Local-energy lower bounds in the S sector of charges −2, −1, +4 with masses 2, 1, 3

Particles 1, 2 and 3 have charges −2, −1, +4 and masses 2, 1, 3, and move in continuous space. With ħ = 1,
H = p₁²/4 + p₂²/2 + p₃²/6 − 8/r₁ − 4/r₂ + 2/r₁₂,
where r₁ and r₂ are measured from particle 3 and p₃ = −p₁ − p₂.
The S sector has L = 0 and even parity. Its continuum starts at E∞ = −38.4, the 1s energy of the pair (1, 3), whose reduced mass is 1.2. Bound the bottom E₁ of its spectrum from below without knowing any higher level, with gaps relative to the binding energy B = E∞ − E₁.

Bounds and the final range are rounded outwards (lower ends down, upper ends up). Gaps come from the printed numbers.

Barta's inequality. Take φ = exp(−S), which needn't be normalizable. Writing ψ = φf gives ⟨H⟩ = ∫ |φ|² Σᵢ|∇ᵢf|²/(2mᵢ) + ⟨Hφ/φ⟩, so E₁ is at least the infimum of the local energy Hφ/φ = V + Σᵢ(ΔᵢS − |∇ᵢS|²)/(2mᵢ). The poles of the potential V cancel if S's slope in each distance is exactly that pair's reduced mass times its attraction, here 1.2 × 8, 0.75 × 4 and −(2/3) × 2. That gives S₀ = 9.6r₁ + 3r₂ − (4/3)r₁₂ and, with θᵢ the angle at particle i,
Hφ/φ = −686/15 + 6.4 cos θ₁ + 4 cos θ₂ − 9.6 cos θ₃.
This is least on a straight line, since a stationary triangle would need all three cosines' coefficients to share a strict sign. With particle 1, 2 or 3 in the middle it is −866/15, −794/15 or −386/15, so E₁ ≥ −866/15. Dropping the repulsion and p₃² gives −72, which is worse. From above, 140 Hylleraas terms give E₁ ≤ −40.1528, which sets the scale B ≈ 1.753.

Cubic corrections. Take S = S₀ + P/(ℓ² + r₁² + r₂²) with ℓ = 0.3, where the cubic P leaves those slopes unchanged wherever two particles meet. Hφ/φ is concave in P, so the best P solves a convex problem. Its terms were dropped one at a time, always the one least missed on a sample of triangles. The table admits them in the reverse order, and gives the best bound so far:
term added | E₁ ≥ | gap/B
r₂(r₁² − r₁₂²) | −866/15 | 10
r₁₂² | −53.1 | 7.4
r₁³ | −47.47 | 4.2
[r₁r₂(r₁ + r₂ − r₁₂) + r₁₂(r₁² + r₂²)/2] | −46.35 | 3.5
r₂³ | −45.79 | 3.2
r₁₂³ | −45.7 | 3.2
r₁(r₂² − r₁₂²) | −43.85 | 2.1
r₂² | −43.4 | 1.9
r₁² | −42.93 | 1.6
r₁₂(r₁² − r₂²) | −42.91 | 1.6
With all the terms, ℓ = 0.1 gives −43.56, ℓ = 0.6 gives −43.79 and ℓ = 1 gives −45.36.

Certificates. Clearing denominators turns Hφ/φ − E into a polynomial of degree 11, and its Bernstein coefficients are checked to be nonnegative on boxes of size and shape that cover all triangles, however large. With P's coefficients rounded, which can cost a little,
P = 0.53r₁₂² − r₂(r₁² − r₁₂²) proves E₁ ≥ −53.1;
P = 0.28r₁₂² − 2.2r₁³ − 0.92r₂(r₁² − r₁₂²) + 0.42[r₁r₂(r₁ + r₂ − r₁₂) + r₁₂(r₁² + r₂²)/2] proves E₁ ≥ −46.46;
P = 0.365r₁² + 0.218r₂² + 0.21r₁₂² − 2.37r₁³ − 1.08r₂³ − 0.577r₁₂³ − 0.851r₁(r₂² − r₁₂²) − 1.54r₂(r₁² − r₁₂²) + 1.39[r₁r₂(r₁ + r₂ − r₁₂) + r₁₂(r₁² + r₂²)/2] proves E₁ ≥ −42.98. On a few triangles, the local energy of S₀ compares as follows with that for the last P, whose three parts use the unrounded slopes:
r₁, r₂, r₁₂ | Hφ/φ for S₀ | S's three slopes | V | terms linear in S | quadratic term | Hφ/φ
0.1, 0.2, 0.1 | −57.7 | 9.59, 2.86, −0.546 | −80.0 | 91.8 | −54.2 | −42.4
0.1, 0.2, 0.2 | −43.0 | 9.52, 2.99, −0.0551 | −90.0 | 96.9 | −45.9 | −39.0
0.1, 0.2, 0.3 | −25.7 | 9.52, 3.23, 0.188 | −93.3333 | 98.5786 | −36.0334 | −30.7881
0.1, 0.5, 0.4 | −57.7 | 9.52, 1.89, 0.628 | −83.0 | 86.3 | −44.6 | −41.3
0.1, 0.5, 0.6 | −25.7 | 9.45, 1.88, 0.856 | −84.7 | 82.8 | −39.8 | −41.7
0.2, 0.1, 0.1 | −52.9 | 8.71, 3.17, −0.644 | −60.0 | 69.0 | −47.1 | −38.1
0.4, 0.5, 0.1 | −57.7 | 8.43, 2.73, −0.826 | −8.0000 | 13.4475 | −43.9739 | −38.5264
0.5, 0.2, 0.4 | −47.3 | 7.09, 3.46, 0.0887 | −31.0 | 35.4 | −34.4 | −30.0

What holds the cubic bound down at ℓ = 0.3. The dual optimum (uncertified) is a distribution over the triangles where Hφ/φ is least. Each row merges nearby triangles and shows the heaviest:
weight | r₁, r₂, r₁₂
58% | 0.158, 0.447, 0.524
13% | infinitely large, as ≈ 0 : 1.00 : 1.00 (flat)
11% | 0.123, 0.124, 0.001 (flat)
9% | infinitely large, as 1.00 : 1.00 : ≈ 0 (flat)
8% | 0.049, 0.298, 0.249 (flat)
1% | 0.186, ≈ 0, 0.186 (flat)
< 1% | all others

Higher degrees. Take S = S₀ + P/(ℓ² + r₁² + r₂²)ⁿ, with P of degree 2n + 1 and ℓ from a coarse scan:
n | coefficients | ℓ | E₁ ≥ | gap/B | seconds
1 | 10 | 0.3 | −42.91 | 1.6 | 1
2 | 40 | 0.2 | −40.42 | 0.15 | 5
3 | 98 | 0.2 | −40.1966 | 0.025 | 40
So −40.1966 ≤ E₁ ≤ −40.1528. The binding energy lies between 1.7528 and 1.7966.